Bounds on the magnetization curve of the spin-1/2 Heisenberg antiferromagnet on a modulated honeycomb lattice, J = (1, 1/4, 1/2)

Spins 1/2 sit on an infinite honeycomb lattice with a periodic pattern of couplings. Its 2D cell has four sites (A1, A2, B1, B2), and A2(−1,0) is A2 shifted by (−1,0) cells. Each cell's six bonds form three symmetry classes:
class 1, J₁ = 1: A1–A2, A1–A2(−1,0) (making chains)
class 2, J₂ = 1/4: B1–B2, B1–B2(−1,0) (making chains)
class 3, J₃ = 1/2: A1–B1, A2–B2(0,1) (making dimers)
H = Σ J Sᵢ·Sⱼ − h Σ Sᶻᵢ counts each bond once, with ħ = 1. Bound the ground-state energy per site e at every h ≥ 0, and the field h* at which all spins become polarized.

Decimal bounds and ranges are rounded outwards (lower ends down, upper ends up). Gaps and the trial energy's size come from the rounded bounds.

Let c₁, c₂, c₃ be the mean of ⟨S·S⟩ over each class, and m that of ⟨Sᶻ⟩, which by site letter is m = (1/2)m(A) + (1/2)m(B). Then e = (1/2)c₁ + (1/8)c₂ + (1/4)c₃ − hm. A piece with total spin T has Tᶻ ≤ T, so any rising line under its levels, plotted against T, is an operator inequality in Tᶻ. Averaged over the piece's symmetry copies, it holds for these means in any state. S₁, S₂, … are a piece's spins as listed, and a sum of spins shares its letter with its quantum number.

The bond A1–A2 has levels −3/4, 1/4 at T = 0, 1, so c₁ ≥ max[−3/4, 2m(A) − 3/4].
The bond B1–B2 likewise gives c₂ ≥ max[−3/4, 2m(B) − 3/4].
The bond A1–B1 likewise gives c₃ ≥ max[−3/4, m(A) + m(B) − 3/4].
(a) On the three-arm star {A1, A2, B1, A2(−1,0)}, K = S₂+S₃+S₄ and T = S₁+K give S₁·K = (1/2)T(T+1) − (1/2)K(K+1) − 3/8. Its lowest level for each T is −3/4, −5/4, 3/4 at T = 0, 1, 2, and Tᶻ averages to 3m(A) + m(B). So
  2c₁ + c₃ ≥ max[−5/4, 6m(A) + 2m(B) − 13/4].
(b) On the two-arm star {A1, A2, A2(−1,0)}, K = S₂+S₃ and T = S₁+K give S₁·K = (1/2)T(T+1) − (1/2)K(K+1) − 3/8. Its lowest level for each T is −1, 1/2 at T = 1/2, 3/2, and Tᶻ averages to 3m(A). So
  2c₁ ≥ max[−1, (9/2)m(A) − 7/4].
(c) The three-arm star {B1, A1, B2, B2(−1,0)} has the levels of (a), and Tᶻ averages to m(A) + 3m(B). So
  2c₂ + c₃ ≥ max[−5/4, 2m(A) + 6m(B) − 13/4].

Minimizing e under these, with c₁ ≤ 1/4, c₂ ≤ 1/4, c₃ ≤ 1/4, |m(A)| ≤ 1/2 and |m(B)| ≤ 1/2, gives a broken line:
h | optimal c₁, c₂, c₃ | optimal m(A), m(B) | e ≥
0 to 1/4 | −1/2, −1/2, −1/4 | 1/8, 1/8 | −3/8 − (1/8)h
1/4 to 5/8 | −5/12, −5/12, −5/12 | 1/6, 1/6 | −35/96 − (1/6)h
5/8 to 1 | −1/2, 0, −1/4 | 1/8, 3/8 | −5/16 − (1/4)h
1 to 5/2 | −1/2, 1/4, −1/8 | 1/8, 1/2 | −1/4 − (5/16)h
above 5/2 | 1/4, 1/4, 1/4 | 1/2, 1/2 | 7/32 − (1/2)h
As e is concave in h, and its slope is at least −1/2, only the corners need proof, each by a positive combination of the inequalities:
  h = 0: e = (3/16)(2c₁ + c₃) + (1/8)c₁ + (1/16)(2c₂ + c₃) ≥ −15/64 − 1/16 − 5/64 = −3/8
  h = 1/4: e = (1/16)(c₁ − 2m(A)) + (1/16)(c₂ − 2m(B)) + (7/32)(2c₁ + c₃) + (1/32)(2c₂ + c₃) ≥ −3/64 − 3/64 − 35/128 − 5/128 = −13/32
  h = 5/8: e = (1/8)(c₁ − 2m(A)) + (1/8)(c₂ − 2m(B)) + (1/16)(c₃ − m(A) − m(B)) + (3/16)(2c₁ + c₃) ≥ −3/32 − 3/32 − 3/64 − 15/64 = −15/32
  h = 1: e = (1/8)(c₁ − 2m(A)) + (1/8)(c₂ − 2m(B)) + (1/4)(c₃ − m(A) − m(B)) + (3/8)c₁ ≥ −3/32 − 3/32 − 3/16 − 3/16 = −9/16
  h = 5/2: e = (3/4)(−m(B)) + (1/2)(c₁ − 2m(A)) + (1/8)(c₂ − 2m(B)) + (1/4)(c₃ − m(A) − m(B)) ≥ −3/8 − 3/8 − 3/32 − 3/16 = −33/32

Trial states give upper bounds. In the cone state the spins have azimuth 0° at A1, 180° at A2, 180° at B1, 0° at B2 in every cell, and one polar angle θ. So e ≤ −(7/32) sin²θ + (7/32) cos²θ − (1/2)h cos θ, which is least at cos θ = (4/7)h, up to 1.
State 1 has A1 and B2 down and the rest up: c₁ = −1/4, c₂ = −1/4, c₃ = −1/4 and m = 0, so e ≤ −7/32.
State 2 has all spins up: c₁ = 1/4, c₂ = 1/4, c₃ = 1/4 and m = 1/2, so e ≤ 7/32 − (1/2)h.

The pieces are added one at a time below. Gaps are relative to 0.218, the size of the trial energy at h = 0. The last column is what the inequalities allow once e is at most the trial energy, before that is rounded.
h | e ≥ from bonds | with (a) | with (b) | with (c) | e ≤ | gap | m over its saturated value
0 | −0.657 | −0.407 | −0.407 | −0.375 | −0.218 (state 1) | 72% | ≤ 0.65
0.5 | −0.657 | −0.457 | −0.457 | −0.448 | −0.254 (cone) | 89% | ≤ 0.78
1 | −0.657 | −0.582 | −0.563 | −0.563 | −0.361 (cone) | 93% | ≤ 0.90
1.5 | −0.782 | −0.732 | −0.719 | −0.719 | −0.540 (cone) | 82% | 0.22 to 0.99
2 | −0.907 | −0.882 | −0.875 | −0.875 | −0.781 (state 2) | 43% | 0.45 to 1.00

Above h = 5/2 the lower bound equals the polarized state's energy, so h* ≤ 5/2. The cone is lower than that state up to h = 7/4. Small tilts εu, with u = −6, 6, 1, −1 on A1, A2, B1, B2, do better. As Σ(uᵢ − uⱼ)² is 288, 8 and 98 by class, they change a cell's energy by ε²/2 times hΣSᵢuᵢ² − ΣJSᵢSⱼ(uᵢ − uⱼ)² = 37h − 339/4, which is negative for h < 339/148. So 2.290 ≤ h* ≤ 2.500.